Weighted clusters for the spin-1 XXZ model on a bond-depleted simple cubic lattice, J = (1, −1, 0.5, 1), Δ = −0.5

Spins 1 sit on an infinite simple cubic lattice with 1/6 of its bonds removed. Its 3D cell has four sites (A1, A2, B, C), and A1(1,0,0) is A1 shifted by (1,0,0) cells. Each cell's ten bonds form four symmetry classes:
class 1, J₁ = 1: A1–A1(1,0,0), A1–A1(0,1,0), A2–A2(1,0,0), A2–A2(0,1,0) (making sheets)
class 2, J₂ = −1: B–B(1,0,0), B–B(0,1,0) (making sheets)
class 3, J₃ = 0.5: A1–B, A2–B(0,0,−1) (making three-site paths)
class 4, J₄ = 1: A1–C, A2–C (making three-site paths)
H = Σ J (SˣᵢSˣⱼ + SʸᵢSʸⱼ + Δ SᶻᵢSᶻⱼ) counts each bond once, with Δ = −0.5 and ħ = 1. Bound the ground-state energy per site, e.

Bounds are rounded outwards (lower ones down, upper ones up), and the levels in the term-by-term sum down. Unless stated otherwise, gaps and percentages come from the printed numbers.

Let t₁, t₂, t₃, t₄ be the means of ⟨SˣSˣ + SʸSʸ⟩ over each class and z₁, z₂, z₃, z₄ those of ⟨SᶻSᶻ⟩ over each class. Then e = t₁ − 0.5 t₂ + 0.25 t₃ + 0.5 t₄ − 0.5 z₁ + 0.25 z₂ − 0.125 z₃ − 0.25 z₄. One bond splits by its total Sᶻ, with levels 0.25 ± √2.0625, 0.5, −1, 1, −0.5 in classes 1 and 4; −0.25 ± √2.0625, −0.5, 1, −1, 0.5 in class 2; 0.125 ± √0.515625, 0.25, −0.5, 0.5, −0.25 in class 3. Term by term, e ≥ −(3/2) × 1.1862 − (1/2) × 1.6862 − (1/2) × 0.5931 > −2.9190.

Any state bounds e from above. These repeat a unit along the given cell vectors, perhaps with commuting or disjoint gates on top, so that interval arithmetic can evaluate them on the infinite lattice.
optimized unit | repeated by | e ≤
eight unentangled spins | (1,1,0) (1,−1,0) (0,0,1) | −2.0232
eight spins with 20 commuting gates exp(−iθSᶻSᶻ), one a bond, in local axes | (1,1,0) (1,−1,0) (0,0,1) | −2.0716
one 10-site and one 6-site cluster | (2,0,0) (0,2,0) (0,0,1) | −2.0507
one 10-site and one 6-site cluster joined by four 3-site and one 2-site gate | (2,0,0) (0,2,0) (0,0,1) | −2.0636

For Anderson's cluster bound, spread one cell's total couplings, 4 for t₁, −2 for t₂, 1 for t₃, 2 for t₄, −2 for z₁, 1 for z₂, −0.5 for z₃ and −1 for z₄, over the matching terms in a cluster, to make an operator W. Averaged over its symmetry copies, ⟨W⟩ = 4e in the ground state, so e ≥ λ/4 for its lowest eigenvalue λ. The weights can be tuned, and other terms added with weights that cancel over equivalent places, since neither changes that average. These are four of 8 clusters tried with tuned weights, each the best trade-off of bound and simplicity in its size range, except III, picked as a weaker contrast:
I, a square with two of its 16 neighbours: A1, B, B(1,0,0), A1(1,0,0), C, C(1,0,0)
II, a class-3 bond with five of its ten neighbours: A1, B, A1(−1,0,0), B(−1,0,0), A1(1,0,0), B(1,0,0), C
III, a hexagon with one of its 20 neighbours: A1, B, B(1,0,0), B(1,1,0), A1(1,1,0), A1(0,1,0), C(0,1,0)
IV, a class-1 square with five of its 16 neighbours: A1, A1(1,0,0), A1(1,1,0), A1(0,1,0), B(0,1,0), B, B(1,1,0), B(1,0,0), C(0,1,0)

The table has certified lower bounds on e, with the number of free weights in brackets. The gap is from a row's best bound to the best trial state's energy, relative to that energy's magnitude, 2.0716.
cluster | sites | bonds by class | equal weights | tuned weights | added one- and two-site terms | added three-site terms | gap | seconds
I | 6 | 1+1+2+2 | −2.4722 | none free | none free | none free | 19% | 0.1
II | 7 | 2+2+3+1 | −2.3477 | −2.3022 (2) | −2.2903 (8) | −2.2895 (22) | 11% | 2
III | 7 | 2+2+2+1 | −2.4780 | none free | −2.2912 (8) | −2.2909 (22) | 11% | 1
IV | 9 | 4+4+4+1 | −2.2573 | −2.2510 (8) | −2.2468 (37) | not run | 8.5% | 16
On IV, tuned weights close 3.4% of the gap from −2.2573 and added one- and two-site terms 2.3%.

Number the sites of IV from 1 to 9. Each row's terms share its weight evenly.
for | terms | equal weight | mean in a ground state of that W | tuned weight
t₁ | 1–2, 2–3 | 2 | −1.147 | 1.2
t₁ | 1–4, 3–4 | 2 | −1.083 | 2.8
t₂ | 5–6, 5–7 | −1 | 1.145 | −1.3
t₂ | 6–8, 7–8 | −1 | 1.145 | −0.7
t₃ | 1–6, 3–7 | 0.5 | −0.082 | 0.5
t₃ | 2–8 | 0.25 | −0.032 | 0.2
t₃ | 4–5 | 0.25 | −0.032 | 0.3
t₄ | 4–9 | 2 | −1.183 | 2
z₁ | 1–2, 2–3 | −1 | −0.159 | −0.9
z₁ | 1–4, 3–4 | −1 | −0.104 | −1.1
z₂ | 5–6, 5–7 | 0.5 | −0.298 | 0.5
z₂ | 6–8, 7–8 | 0.5 | −0.299 | 0.5
z₃ | 1–6, 3–7 | −0.25 | 0.020 | −0.2
z₃ | 2–8 | −0.125 | 0.023 | −0.1
z₃ | 4–5 | −0.125 | 0.013 | −0.2
z₄ | 4–9 | −1 | −0.189 | −1
Equal weights let t₁ be −1.147 on 1–2 but −1.083 on the equivalent 1–4. Tuning gives these two terms the weights 0.60 and 1.4, and both means become −1.115 in a mixture of the tuned W's lowest states. For total Sᶻ = 0, 1, 2, 3, 4, W's lowest levels are −9.0042, −8.9046, −8.6876, −8.3814, −7.8198, and no other sector goes below the least of them. With these rounded weights, interval Cholesky factorization proves W ≥ −9.0042, so e ≥ −2.2511. The table's −2.2510 comes from a separate certificate, with the weights tuned to seven decimals.

That optimum still tells apart operators that the lattice makes equivalent. Added terms equalize the sets (a) and (b) in turn, each the best of up to four tried, using three of the 29 further free weights.
set | added terms | mean just before its turn | weight
(a) | (Sᶻ₁)², (Sᶻ₃)² | 0.452 | −0.3
(a) | (Sᶻ₂)² | 0.415 | −0.3
(a) | (Sᶻ₄)² | 0.472 | 0.6
(b) | SˣSˣ + SʸSʸ on 1–3 | 1.099 | 0.3
(b) | SˣSˣ + SʸSʸ on 2–4 | 1.071 | −0.3
The 16 earlier weights are now 1.8, 2.2, −1.1, −0.9, 0.5, 0.2, 0.3, 2, −1.8, −0.2, 0.5, 0.5, −0.2, −0.1, −0.2, −1. With this rounding, W ≥ −8.9897, so e ≥ −2.2475, a gain of 0.0036. With unrounded weights, the two steps bring 69% and 31% of the gain. The table's −2.2468 comes from a separate certificate, with all 37 free weights tuned to seven decimals.

The best lower bound is the table's entry for IV with added one- and two-site terms, whose certificate isn't printed. So −2.2468 ≤ e ≤ −2.0716, which is 0.0484 to 0.2236 below the unentangled state's −2.0232.
uncertified mean | optimum of cluster IV | best trial state | difference × coefficient in e
t₁ | −1.1206 | −1.0115 | 0.1091
t₂ | 1.1455 | 1.0022 | 0.0717
t₃ | −0.0554 | −0.1624 | −0.0268
t₄ | −1.1115 | −1.0346 | 0.0385
z₁ | −0.1297 | −0.0268 | −0.0515
z₂ | −0.2985 | −0.0949 | 0.0509
z₃ | 0.0182 | 0.0087 | 0.0012
z₄ | −0.1135 | −0.0409 | −0.0182
The last column adds up to 0.1749, which differs from cluster IV's gap of 0.1752 owing to rounding.

Retuning cluster II, without added terms, at other values of Δ gives these bounds, beside some of its uncertified means:
Δ | e ≥ | z₁ | z₂ | z₃ | z₄
−1.1 | −2.4493 | 0.99 | −0.60 | 0.07 | 0.99
−0.9 | −2.2741 | −0.14 | −0.31 | 0.03 | −0.14
−0.7 | −2.2865 | −0.15 | −0.29 | 0.02 | −0.15
−0.3 | −2.3211 | −0.16 | −0.27 | 0.01 | −0.16
−0.1 | −2.3430 | −0.16 | −0.26 | 0.001 | −0.17
0.3 | −2.3958 | −0.17 | −0.23 | −0.01 | −0.18
Used as a trial state at another Δ, the original ground state has energy e + (z₁ − 0.5 z₂ + 0.25 z₃ + 0.5 z₄)(Δ + 0.5), which can't be below that row's bound. Since e ≤ −2.0716, Δ = 0.3 gives z₁ − 0.5 z₂ + 0.25 z₃ + 0.5 z₄ ≥ (−2.3958 + 2.0716)/0.8 ≥ −0.406 and Δ = −0.9 gives z₁ − 0.5 z₂ + 0.25 z₃ + 0.5 z₄ ≤ (−2.2741 + 2.0716)/(−0.4) ≤ 0.507.